Extinction rate of an epidemic with temporary immunity

Each site of an infinite chain is empty (0) or holds a particle (infected, I, or recovered and immune, R). Strings of adjacent sites change as follows:
I → R at rate 1
R → 0 at rate 1
I0 → II and 0I → II at rate 0.25 each
IR → II and RI → II at rate 0.25 each
Bound the gap α above the empty state: the supremum of the rates at which the mean particle number decays exponentially from every finite start.

Bounds are rounded outwards (lower ones down, upper ones up). Percentages come from the printed bounds.

Let [w] count the occurrences of a pattern w, with * for any site, and let a prime denote the expected rate of change. Empty sites can be eliminated, as in [I0] = [I] − [II] − [IR]. Then
[I]′ = −0.5[I] − 0.5[II]
[R]′ = [I] − [R] − 0.25[IR] − 0.25[RI]
[II]′ = 0.5[I] − 2.5[II] + 0.5[I*I] − 0.5[III]
[IR]′ = [II] − 2.25[IR] + 0.25[I*R] − 0.25[IIR] − 0.25[IRI]
[RI]′ = [II] − 2.25[RI] − 0.25[IRI] + 0.25[R*I] − 0.25[RII]

Lower bounds. These equations need not close. It is enough to find a combination F, at least a multiple of the particle number, with F′ ≤ −γF in every finite configuration; then α ≥ γ.
- F = 50[I] + [R] has F′ = −24[I] − [R] − 25[II] − 0.25[IR] − 0.25[RI]. On the configurations I, R, II, IR, RI, RR, −F′/F is 0.48, 1.00, 0.73, 0.50, 0.50, 1.00. In general −F′ − 0.48F = 0.52[R] + 25[II] + 0.25[IR] + 0.25[RI] ≥ 0, so α ≥ 0.48.
- F = 100[I] + [R] − 27[II] − [IR] − [RI] = 73[I] + [R] + [0I] + 26[I0] + 25[IR] has F′ = −62.5[I] − [R] + 15.5[II] + 2[IR] + 2[RI] − 13.5[I*I] − 0.25[I*R] + 13.5[III] + 0.25[IIR] + 0.5[IRI] − 0.25[R*I] + 0.25[RII]. On the configurations I, R, II, IR, RI, RR, −F′/F is 0.63, 1.00, 0.63, 0.62, 0.62, 1.00. In general −F′ − 0.6F = 0.5[I] + [0I] + [I0] + 2.7[II] + 0.4[RR] + 0.4[0R0] + 0.25[0RR] + 13.5[I0I] + 0.25[I0R] + 12.6[IRI] + 0.1[IRR] + 0.25[R0I] + 0.15[RR0] ≥ 0, so α ≥ 0.6.

Upper bounds. Ending the process once its particles span more than 2 sites only speeds the decay. The shapes I, R, II, IR, RI, RR then have the generator G = [[−1.5,1,0.5,0,0,0], [0,−1,0,0,0,0], [0,0,−2.5,1,1,0], [1,0,0.25,−2.5,0,1], [1,0,0.25,0,−2.5,1], [0,2,0,0,0,−2]]. The vector f = (17, 0, 18, 14, 14, 0) has −Gf = (16.5, 0, 17, 13.5, 13.5, 0) ≤ 0.971f, so α ≤ 0.971. Widths 1, 2, 3, 5, 7 with f optimized (except at width 2) give 1.00, 0.971, 0.760, 0.656, 0.6407 (the last in 2 s).

An F with F′ ≥ −γF likewise gives α ≤ γ. Linear programs over the patterns up to each length, verified in integers, give:
length | α ≥ | α ≤ | seconds
1 | 0.498 | 1.00 | 0.2
2 | 0.6327 | 0.720 | 0.2
3 | 0.6366 | 0.664 | 0.2
4 | 0.6366 | 0.6466 | 0.6
5 | 0.6366 | 0.6412 | 6

So 0.6366 ≤ α ≤ 0.6407, a width of 0.64% of the upper bound. Counts of single sites reach 78% of the upper bound.